Two coupled potential curves

(a) A particle on the line with two internal states has H = −d²/dx² + [[V₁, C], [C, V₂]] (ħ²/2m = 1), with V₁ = 4x², V₂ = x² − 4x + 1 and C = 2. Enclose its lowest energy E₀.
(b) As in (a), with C = 3.
(c) As in (a), with C = 5.

Bounds are rounded outwards (lower ones down, upper ones up). Gaps and percentages come from the rounded numbers as printed.

(a) Each channel obeys −d²/dx² ≥ W′ − W² with a W of its own. So with Uᵢ = Vᵢ + Wᵢ′ − Wᵢ², H ≥ E if U₁ > E and (U₁ − E)(U₂ − E) ≥ C² everywhere.

The uncoupled oscillators' W₁ = 2x and W₂ = x − 2 give the constants 2 and −2, so E₀ ≥ −√(2² + 4) = −2√2 > −2.829.

Take W₁ = W₂ = 2x/3 − 7/6, and E = −13/5. Then
  U₁ − E = 32x²/9 + 14x/9 + 343/180 = (32/9)(x + 7/32)² + 833/480
  U₂ − E = 5x²/9 − 22x/9 + 523/180
  (U₁ − E)(U₂ − E) − C² = 160x⁴/81 − 634x³/81 + 4097x²/540 − 56x/405 + 49789/32400 = (160/81)(x² − 317x/160 − 1/8)² + (157/480)(x − 268/157)² + 34713/62800
so E₀ ≥ −13/5 = −2.6.

Upper bound. Put exp(−a(x − bᵢ)²/2) in channel i, with overlap exp(−a(b₁ − b₂)²/4). For a = 1, b₁ = 1 and b₂ = 9/5, the channels' energies are 1/2 + 2 + 4 = 13/2 and 1/2 + 1/2 − 74/25 = −49/25, and their coupling is 2e^(−4/25). So E₀ ≤ 227/100 − √((423/100)² + 4e^(−8/25)) < −2.290.

So −2.600 ≤ E₀ ≤ −2.290, a gap of 34% of the height above the lower adiabatic curve's minimum (0.917). Numerically (uncertified) E₀ ≈ −2.2993. On the same scale the lower bounds −2.829 and −2.600 miss it by 58% and 33%, and the upper by 1.0%.

(b) The uncoupled oscillators' W₁ = 2x and W₂ = x − 2 give the constants 2 and −2, so E₀ ≥ −√(2² + 9) = −√13 > −3.606.

Take W₁ = W₂ = 3x/4 − 13/12, and E = −3. Then
  U₁ − E = 55x²/16 + 13x/8 + 371/144 = (55/16)(x + 13/55)² + 4721/1980
  U₂ − E = 7x²/16 − 19x/8 + 515/144
  (U₁ − E)(U₂ − E) − C² = 385x⁴/256 − 477x³/64 + 11015x²/1152 − 59x/192 + 4441/20736 = (385/256)x²(x − 954/385)² + 89813x²/443520 + (1/8)(x − 59/48)² + 4199/165888
so E₀ ≥ −3.

For a = 1, b₁ = 4/5 and b₂ = 8/5, the channels' energies are 1/2 + 2 + 64/25 = 253/50 and 1/2 + 1/2 − 71/25 = −46/25, and their coupling is 3e^(−4/25). So E₀ ≤ 161/100 − √((69/20)² + 9e^(−8/25)) < −2.683.

So −3.000 ≤ E₀ ≤ −2.683, a gap of 39% of the height above the lower adiabatic curve's minimum (0.808). Numerically (uncertified) E₀ ≈ −2.7008. On the same scale the lower bounds −3.606 and −3.000 miss it by 112% and 37%, and the upper by 2.2%.

(c) The uncoupled oscillators' W₁ = 2x and W₂ = x − 2 give the constants 2 and −2, so E₀ ≥ −√(2² + 25) = −√29 > −5.386.

Take W₁ = W₂ = 3x/4 − 3/4, and E = −9/2. Then
  U₁ − E = 55x²/16 + 9x/8 + 75/16 = (55/16)(x + 9/55)² + 1011/220
  U₂ − E = 7x²/16 − 23x/8 + 91/16
  (U₁ − E)(U₂ − E) − C² = 385x⁴/256 − 601x³/64 + 2351x²/128 − 453x/64 + 425/256 = (x − 1/5)²[(385/256)(x − 225/77)² + 20947/12320] + (1/4)(x − 91/50)² + 313/1250
so E₀ ≥ −9/2 = −4.5.

Take W₁ = 3x/2 − 3/4 and W₂ = 3x/4 − 11/12, and E = −33/8. Then
  U₁ − E = 7x²/4 + 9x/4 + 81/16 = (1/4)(x + 9/2)² + 3x²/2
  U₂ − E = 7x²/16 − 21x/8 + 725/144
  (U₁ − E)(U₂ − E) − C² = 49x⁴/64 − 231x³/64 + 11795x²/2304 − 251x/128 + 125/256 = (49/64)(x² − 33x/14 + 1/2)² + (115/1152)(x − 18/23)² + 347/1472
so E₀ ≥ −33/8 = −4.125.

For a = 1, b₁ = 2/3 and b₂ = 4/3, the channels' energies are 1/2 + 2 + 16/9 = 77/18 and 1/2 + 1/2 − 23/9 = −14/9, and their coupling is 5e^(−1/9). So E₀ ≤ 49/36 − √((35/12)² + 25e^(−2/9)) < −3.979.

So −4.125 ≤ E₀ ≤ −3.979, a gap of 16% of the height above the lower adiabatic curve's minimum (0.926). Numerically (uncertified) E₀ ≈ −4.0279. On the same scale the lower bounds −5.386, −4.500 and −4.125 miss it by 147%, 51% and 10%, and the upper by 5.3%.